Necessary and sufficient conditions for the finite-range well r(1 − r²)² to bind

In the continuum in three dimensions, H = −∇² − g v(r) (ħ = 1, mass ½), with v(r) = r(1 − r²)² for r < 1 and v = 0 beyond. For angular momenta ℓ = 0, 1, 2, 3, 6, 7 and 8, bound the coupling at which the first bound state appears.

Bounds and their coefficients are rounded outwards (lower bounds down, sufficient couplings up). The table of lower bounds and the errors come from the printed numbers.

With t = ln r and λ = ℓ + ½, a sector binds exactly when some w(t), which stands for √r times the radial function, has ∫(w′² + λ²w²) dt < g∫q w² dt, where q = r²v. Hölder's inequality and the sharp Sobolev inequality on the line then require g^p I(p) ≥ C(2λ)^(2p−1), with I(p) = ∫q^p dt and C = p^p Γ(p)²/((p − 1)^(p−1) Γ(2p)) (Glaser–Martin–Grosse–Thirring). p = 1 is Bargmann's condition.

I(1) = ∫₀¹ [r² − 2r⁴ + r⁶] dr = 1/3 − 2/5 + 1/7 = 8/105 ≈ 0.0761905, so g ≥ 105λ/4
I(5/4) ≈ 0.0369628, so g ≥ 36.070λ^(6/5)
I(3/2) ≈ 0.0183868, so g ≥ 36.658λ^(4/3)
I(2) = ∫₀¹ [r⁵ − 4r⁷ + 6r⁹ − 4r¹¹ + r¹³] dr = 1/6 − 1/2 + 3/5 − 1/3 + 1/14 = 1/210 ≈ 0.00476190, so g ≥ 33.466λ^(3/2)
I(3) = ∫₀¹ [r⁸ − 6r¹⁰ + 15r¹² − 20r¹⁴ + 15r¹⁶ − 6r¹⁸ + r²⁰] dr = 1/9 − 6/11 + 15/13 − 4/3 + 15/17 − 6/19 + 1/21 = 1024/2909907 ≈ 0.000351901, so g ≥ 27.350λ^(5/3)
I(4) = ∫₀¹ [r¹¹ − 8r¹³ + 28r¹⁵ − 56r¹⁷ + 70r¹⁹ − 56r²¹ + 28r²³ − 8r²⁵ + r²⁷] dr = 1/12 − 4/7 + 7/4 − 28/9 + 7/2 − 28/11 + 7/6 − 4/13 + 1/28 = 1/36036 ≈ 0.0000277500, so g ≥ 23.641λ^(7/4)
I(6) = ∫₀¹ [r¹⁷ − 12r¹⁹ + 66r²¹ − 220r²³ + 495r²⁵ − 792r²⁷ + 924r²⁹ − 792r³¹ + 495r³³ − 220r³⁵ + 66r³⁷ − 12r³⁹ + r⁴¹] dr = 1/18 − 3/5 + 3 − 55/6 + 495/26 − 198/7 + 154/5 − 99/4 + 495/34 − 55/9 + 33/19 − 3/10 + 1/42 = 1/5290740 ≈ 1.89009×10⁻⁷, so g ≥ 19.694λ^(11/6)
p → ∞ is Hardy's bound. q peaks at r ≈ 0.655, where dq/dr = 3r² − 10r⁴ + 7r⁶ vanishes, and q ≤ 0.091614 gives g ≥ 10.915λ².

The resulting lower bounds on g are:
ℓ | p = 1 | 5/4 | 3/2 | 2 | 3 | 4 | 6 | ∞
0 | 13.1 | 15.70 | 14.5 | 11.8 | 8.61 | 7.02 | 5.52 | 2.72
1 | 39.3 | 58.6 | 62.9 | 61.4 | 53.7 | 48.0 | 41.4 | 24.5
2 | 65.6 | 108 | 124 | 132.2 | 125.9 | 117 | 105 | 68.2
3 | 91.8 | 162 | 194 | 219.1 | 220.6 | 211 | 195 | 133
6 | 170 | 340 | 444 | 554 | 619 | 625.5 | 609 | 461
7 | 196 | 404 | 538 | 687 | 785 | 803.5 | 791 | 613
8 | 223 | 470 | 635 | 829 | 968 | 1000.3 | 996 | 788

Martin's s-wave condition is g² ∫v dr ∫r²v dr ≥ 1. Here ∫v dr = 1/2 − 1/2 + 1/6 = 1/6 ≈ 0.166667 and ∫r²v dr = 1/4 − 1/3 + 1/8 = 1/24 ≈ 0.0416667, so g ≥ 11.9.

Any trial w gives a sufficient coupling, the left side's integral over the right's. Calogero's has a kink at r = R, and the Sobolev optimizers are smooth.
ℓ = 0: √min(r/R, R/r) with R = 0.57 gives 1/0.057915, or 17.3. √sech(ln(r/0.53)) gives (3π/8)/0.0711764, or 16.56.
ℓ = 1: min(r/R, R/r)^(3/2) with R = 0.59 gives 3/0.038447, or 78.1. √sech(3 ln(r/0.58)) gives (9π/8)/0.0544032, or 64.97.
ℓ = 2: min(r/R, R/r)^(5/2) with R = 0.61 gives 5/0.028380, or 177. sech(5 ln(r/0.59)/2) gives (20/3)/0.0492644, or 135.33.
ℓ = 3: min(r/R, R/r)^(7/2) with R = 0.62 gives 7/0.022295, or 314. sech(7 ln(r/0.6)/2) gives (28/3)/0.0406447, or 229.7.
ℓ = 6: min(r/R, R/r)^(13/2) with R = 0.64 gives 13/0.013303, or 978. sech³(13 ln(r/0.61)/6) gives (832/35)/0.0374788, or 634.3.
ℓ = 7: min(r/R, R/r)^(15/2) with R = 0.64 gives 15/0.011683, or 1284. sech³(5 ln(r/0.62)/2) gives (192/7)/0.0337793, or 812.0.
ℓ = 8: min(r/R, R/r)^(17/2) with R = 0.64 gives 17/0.010403, or 1635. sech³(17 ln(r/0.62)/6) gives (1088/35)/0.0306656, or 1013.7.

A validated node count gives the true thresholds, and relative errors are measured from the middle of its interval. The table has them for the better upper bound and for the best finite p above. Its last columns share out the latter's loss, unless that is negligible, between the two inequalities, in the true state (uncertified).
ℓ | between | upper bound's error | p | its error | Hölder's share | Sobolev's
0 | 15.974 and 15.975 | 3.7% | 5/4 | 1.7% | 87% | 13%
1 | 64.516 and 64.517 | 0.70% | 3/2 | 2.5% | 79% | 21%
2 | 134.732 and 134.733 | 0.44% | 2 | 1.9% | 82% | 18%
3 | 226.50 and 226.51 | 1.4% | 3 | 2.6% | 69% | 31%
6 | 631.37 and 631.38 | 0.46% | 4 | 0.93% | 70% | 30%
7 | 809.67 and 809.68 | 0.29% | 4 | 0.76% | 74% | 26%
8 | 1009.70 and 1009.71 | 0.40% | 4 | 0.93% | 70% | 30%